A particle in a polyiamond of six triangles

·· ·· ▲A ▼B ▲C
▼D ▲E ▼F ·· ··

These equilateral triangles of side 1 are joined along their common edges. Bound the lowest eigenvalue λ₁ of the continuum −∇² with hard walls. Then enclose the next levels.

Bounds are rounded outwards (lower ones down, upper ones up), and the tabulated levels μ are rounded down. Gaps and ratios come from the printed bounds.

The area is 3√3/2, so Faber–Krahn gives λ₁ ≥ 6.993. Along the three lattice directions, chord lengths ℓ are at most (2, 2, 1) in A, B, E and F; (2, 1, 1) in C and D. Each chord costs at least π²/ℓ², |∇ψ|² is 2/3 of the three squared derivatives' sum, and no triangle has a smaller Σ1/ℓ² than the first, so λ₁ ≥ (2π²/3)(1/4 + 1/4 + 1) ≥ 9.869.

Crouzeix–Raviart functions are linear on each triangle and match only at edge midpoints. Their lowest level μ obeys μu = 16u − 4s, where s sums u over the other edges of an edge's two triangles. By Collatz–Wielandt, the largest s/u for any positive u on the 5 inner edges bounds μ from below:

edge | u | s | s/u ≤
AB | 7 | 8 + 4 = 12 | 1.715
AF | 8 | 7 + 7 = 14 | 1.750
BC | 4 | 7 | 1.750
DE | 4 | 7 | 1.750
EF | 7 | 8 + 4 = 12 | 1.715

So μ ≥ 16 − 4×7/4 = 9, from AF, BC and DE. Liu's bound 1/λ₁ ≤ 1/μ + (0.1893h)² allows for what such functions miss on triangles of side h. With h = 1 it gives λ₁ ≥ 6.805. From above, take a continuous piecewise linear ψ with these values on the lattice with h = 1/2, where dots lie on the wall:

             ·   ·   ·
           ·   7   4   ·
 ·   ·   ·   8   ·   ·   ·
   ·   4   7   ·
     ·   ·   ·

With Σψ² = 194 and Σψψ′ = 168 over neighbouring pairs, λ₁ ≤ 32(582 − 168)/(582 + 168) ≤ 17.67. On finer meshes, the same two methods give:

h | edges | μ | lower | upper | gap/upper | time
1/2 | 28 | 11.739 | 10.62 | 17.67 | 40% | 10 ms
1/4 | 128 | 12.877 | 12.51 | 14.52 | 14% | 20 ms
1/8 | 544 | 13.25 | 13.15 | 13.74 | 4.3% | 30 ms
1/16 | 2240 | 13.37 | 13.34 | 13.52 | 1.3% | 0.2 s (also bounding λ₂ to λ₉)

The finest mesh also proves λ₂ ≥ ρ = 17.2. For a normalized trial state u of energy Λ < ρ and a field σ with div σ = −Λu, let η² = ∫|σ − ∇u|². Lehmann–Goerisch gives 1/λ₁ ≤ 1/Λ + ρη²/(Λ²(ρ − Λ)).

degree | triangles | η² | lower | upper Λ | gap/upper | time
2 | 24 | 0.28 | 12.4 | 13.7 | 9.5% | 10 ms
4 | 24 | 0.032 | 13.30 | 13.453 | 1.1% | 20 ms
2 | 72, graded | 0.097 | 13.08 | 13.528 | 3.3% | 20 ms
4 | 120, graded | 0.00022 | 13.4306 | 13.4317 | 0.0082% | 30 ms

With λ₆ ≥ 50.9 and five trial states of degree 4, the matrix form of the same bound gives:

level | Liu, h = 1/16 | lower | upper | upper over λ₁'s
2 | 17.20 | 17.3051 | 17.3056 | 1.29
3 | 24.76 | 24.8981 | 24.8990 | 1.85
4 | 31.81 | 32.0400 | 32.0423 | 2.39
5 | 40.56 | 40.924 | 40.938 | 3.05